A ground-state mean from energy bounds: a compass model in a field on a triangle

Each site has a spin ½ with Pauli matrices X, Y, Z, and a string is a product of these. Enclose ⟨O⟩ in any ground state, for
  (a) H = −X₁X₂ − Z₁Z₃ − Y₂Y₃ − X₁ − X₂ − X₃ − Z₁ − Z₂ − Z₃
    O = X₁ + X₂ + X₃
  (b) H = −4Z₁Z₂ − 4Y₁Y₃ − 4X₂X₃ − X₁ − X₂ − X₃ − 2Z₁ − 2Z₂ − 2Z₃
    O = Z₁Z₂
  (c) H = −3X₁X₂ − 3Z₁Z₃ − 3Y₂Y₃ − X₁ − X₂ − X₃ − Z₁ − Z₂ − Z₃
    O = Y₂Y₃

Bounds are rounded outwards (lower ones down, upper ones up). Percentages come from the rounded numbers as printed.

(a) For an upper bound, take the state (unnormalized, with Z = 1 on ↑):
  7|↑↑↑⟩ + 2|↑↑↓⟩ + 4|↑↓↑⟩ + 3|↓↑↑⟩ + |↓↑↓⟩ + 2|↓↓↑⟩ on sites 1, 2 and 3, with ⟨X₁⟩ = 62/83, ⟨Z₁⟩ = 55/83, ⟨X₂⟩ = 68/83, ⟨Z₂⟩ = 43/83, ⟨X₃⟩ = 34/83, ⟨Z₃⟩ = 73/83, ⟨X₁X₂⟩ = 52/83, ⟨Z₁Z₃⟩ = 49/83, ⟨Y₂Y₃⟩ = 20/83
This gives ⟨H⟩ = −52/83 − 49/83 − 20/83 − 62/83 − 68/83 − 34/83 − 55/83 − 43/83 − 73/83 = −456/83 ≤ −5.4939.

If K = H + λO has ⟨K⟩ ≥ L in every state, then in a ground state λ⟨O⟩ is at least L minus the trial energy.

For λ = 1/2, K = −X₁X₂ − Z₁Z₃ − Y₂Y₃ − (1/2)X₁ − (1/2)X₂ − (1/2)X₃ − Z₁ − Z₂ − Z₃. On any set of mutually anticommuting strings P, Σ⟨P⟩² ≤ 1, because the operator Σ⟨P⟩P has the mean Σ⟨P⟩² and squares to that same number. These inequalities can be added with weights. The weighted sets
  3 × {X₁, Z₁}
  1 × {X₁X₂, Z₁}
  4 × {X₁X₂, Z₁Z₃, Y₂Y₃}
  1 × {X₁X₂, Y₂Y₃, Z₂}
  3 × {Y₂Y₃, X₂, Z₂}
  4 × {Y₂Y₃, X₃, Z₃}
add up to 6⟨X₁X₂⟩² + 4⟨Z₁Z₃⟩² + 12⟨Y₂Y₃⟩² + 3⟨X₁⟩² + 3⟨X₂⟩² + 4⟨X₃⟩² + 4⟨Z₁⟩² + 4⟨Z₂⟩² + 4⟨Z₃⟩² ≤ 16. By Cauchy–Schwarz, with each squared coupling divided by its coefficient in that sum,
  ⟨K⟩² ≤ 16·(1/6 + 1/4 + 1/12 + (1/4)/3 + (1/4)/3 + (1/4)/4 + 1/4 + 1/4 + 1/4) = 71/3,
so ⟨O⟩ ≥ (−√(71/3) + 5.4939)/(1/2) ≥ 1.258.

For λ = −3/2, K = −X₁X₂ − Z₁Z₃ − Y₂Y₃ − (5/2)X₁ − (5/2)X₂ − (5/2)X₃ − Z₁ − Z₂ − Z₃. The weighted sets
  4 × {X₁, Z₁}
  1 × {Z₁Z₃, X₁}
  2 × {X₁X₂, Z₁Z₃, Y₂Y₃}
  1 × {Z₁Z₃, Y₂Y₃, X₃}
  5 × {Y₂Y₃, X₂, Z₂}
  4 × {Y₂Y₃, X₃, Z₃}
add up to 2⟨X₁X₂⟩² + 4⟨Z₁Z₃⟩² + 12⟨Y₂Y₃⟩² + 5⟨X₁⟩² + 5⟨X₂⟩² + 5⟨X₃⟩² + 4⟨Z₁⟩² + 5⟨Z₂⟩² + 4⟨Z₃⟩² ≤ 17. By Cauchy–Schwarz,
  ⟨K⟩² ≤ 17·(1/2 + 1/4 + 1/12 + (25/4)/5 + (25/4)/5 + (25/4)/5 + 1/4 + 1/5 + 1/4) = 5389/60,
so ⟨O⟩ ≤ (√(5389/60) − 5.4939)/(3/2) ≤ 2.656.

Hence 1.258 ≤ ⟨O⟩ ≤ 2.656, which is 23% of [−3, 3]. Numerically (uncertified) ⟨O⟩ ≈ 2.031.

(b) For an upper bound, take the state:
  5|↑↑↑⟩ + 2|↑↑↓⟩ + |↑↓↑⟩ + |↑↓↓⟩ + |↓↑↑⟩ − |↓↑↓⟩ on sites 1, 2 and 3, with ⟨X₁⟩ = 2/11, ⟨Z₁⟩ = ⟨Z₂⟩ = 29/33, ⟨X₂⟩ = ⟨Y₁Y₃⟩ = ⟨X₂X₃⟩ = 14/33, ⟨X₃⟩ = 20/33, ⟨Z₃⟩ = 7/11, ⟨Z₁Z₂⟩ = 25/33
This gives ⟨H⟩ = −4·(25/33) − 4·(14/33) − 4·(14/33) − 2/11 − 14/33 − 20/33 − 2·(29/33) − 2·(29/33) − 2·(7/11) = −410/33 ≤ −12.4242.

For λ = 4, K = −4Y₁Y₃ − 4X₂X₃ − X₁ − X₂ − X₃ − 2Z₁ − 2Z₂ − 2Z₃. The weighted sets
  1 × {X₂, Z₂}
  1 × {X₂X₃, Z₂}
  2 × {Y₁Y₃, X₁, Z₁}
  1 × {Y₁Y₃, X₃, Z₃}
  3 × {Y₁Y₃, X₂X₃, Z₃}
add up to 6⟨Y₁Y₃⟩² + 4⟨X₂X₃⟩² + 2⟨X₁⟩² + ⟨X₂⟩² + ⟨X₃⟩² + 2⟨Z₁⟩² + 2⟨Z₂⟩² + 4⟨Z₃⟩² ≤ 8. By Cauchy–Schwarz,
  ⟨K⟩² ≤ 8·(16/6 + 16/4 + 1/2 + 1 + 1 + 4/2 + 4/2 + 4/4) = 340/3,
so ⟨O⟩ ≥ (−√(340/3) + 12.4242)/4 ≥ 0.444.

For λ = −4, K = −8Z₁Z₂ − 4Y₁Y₃ − 4X₂X₃ − X₁ − X₂ − X₃ − 2Z₁ − 2Z₂ − 2Z₃. The weighted sets
  1 × {X₂, Z₂}
  4 × {Z₁Z₂, Y₁Y₃, X₂X₃}
  1 × {Y₁Y₃, X₁, Z₁}
  1 × {Y₁Y₃, X₃, Z₃}
add up to 4⟨Z₁Z₂⟩² + 6⟨Y₁Y₃⟩² + 4⟨X₂X₃⟩² + ⟨X₁⟩² + ⟨X₂⟩² + ⟨X₃⟩² + ⟨Z₁⟩² + ⟨Z₂⟩² + ⟨Z₃⟩² ≤ 7. By Cauchy–Schwarz,
  ⟨K⟩² ≤ 7·(64/4 + 16/6 + 16/4 + 1 + 1 + 1 + 4 + 4 + 4) = 791/3,
so ⟨O⟩ ≤ (√(791/3) − 12.4242)/4 ≤ 0.954.

Hence 0.444 ≤ ⟨O⟩ ≤ 0.954, which is 26% of [−1, 1]. Numerically ⟨O⟩ ≈ 0.747.

(c) For an upper bound, take the state:
  6|↑↑↑⟩ + 2|↑↑↓⟩ + 4|↑↓↑⟩ − |↑↓↓⟩ + 2|↓↑↑⟩ + |↓↑↓⟩ + 2|↓↓↑⟩ on sites 1, 2 and 3, with ⟨X₁⟩ = 2/3, ⟨Z₁⟩ = 8/11, ⟨X₂⟩ = 26/33, ⟨Z₂⟩ = 4/11, ⟨X₃⟩ = 10/33, ⟨Z₃⟩ = 9/11, ⟨X₁X₂⟩ = 19/33, ⟨Z₁Z₃⟩ = 20/33, ⟨Y₂Y₃⟩ = 16/33
This gives ⟨H⟩ = −3·(19/33) − 3·(20/33) − 3·(16/33) − 2/3 − 26/33 − 10/33 − 8/11 − 4/11 − 9/11 = −26/3 ≤ −8.6666.

For λ = 3, K = −3X₁X₂ − 3Z₁Z₃ − X₁ − X₂ − X₃ − Z₁ − Z₂ − Z₃. The weighted sets
  1 × {X₁, Z₁}
  1 × {X₂, Z₂}
  1 × {X₃, Z₃}
  3 × {X₁X₂, Z₁Z₃}
add up to 3⟨X₁X₂⟩² + 3⟨Z₁Z₃⟩² + ⟨X₁⟩² + ⟨X₂⟩² + ⟨X₃⟩² + ⟨Z₁⟩² + ⟨Z₂⟩² + ⟨Z₃⟩² ≤ 6. By Cauchy–Schwarz,
  ⟨K⟩² ≤ 6·(9/3 + 9/3 + 1 + 1 + 1 + 1 + 1 + 1) = 72,
so ⟨O⟩ ≥ (−√72 + 26/3)/3 ≥ 0.060.

For λ = −3, K = −3X₁X₂ − 3Z₁Z₃ − 6Y₂Y₃ − X₁ − X₂ − X₃ − Z₁ − Z₂ − Z₃. The weighted sets
  3 × {X₁, Z₁}
  12 × {X₁X₂, Z₁Z₃, Y₂Y₃}
  4 × {Y₂Y₃, X₂, Z₂}
  4 × {Y₂Y₃, X₃, Z₃}
add up to 12⟨X₁X₂⟩² + 12⟨Z₁Z₃⟩² + 20⟨Y₂Y₃⟩² + 3⟨X₁⟩² + 4⟨X₂⟩² + 4⟨X₃⟩² + 3⟨Z₁⟩² + 4⟨Z₂⟩² + 4⟨Z₃⟩² ≤ 23. By Cauchy–Schwarz,
  ⟨K⟩² ≤ 23·(9/12 + 9/12 + 36/20 + 1/3 + 1/4 + 1/4 + 1/3 + 1/4 + 1/4) = 3427/30,
so ⟨O⟩ ≤ (√(3427/30) − 26/3)/3 ≤ 0.674.

Hence 0.060 ≤ ⟨O⟩ ≤ 0.674, which is 31% of [−1, 1]. Numerically ⟨O⟩ ≈ 0.405.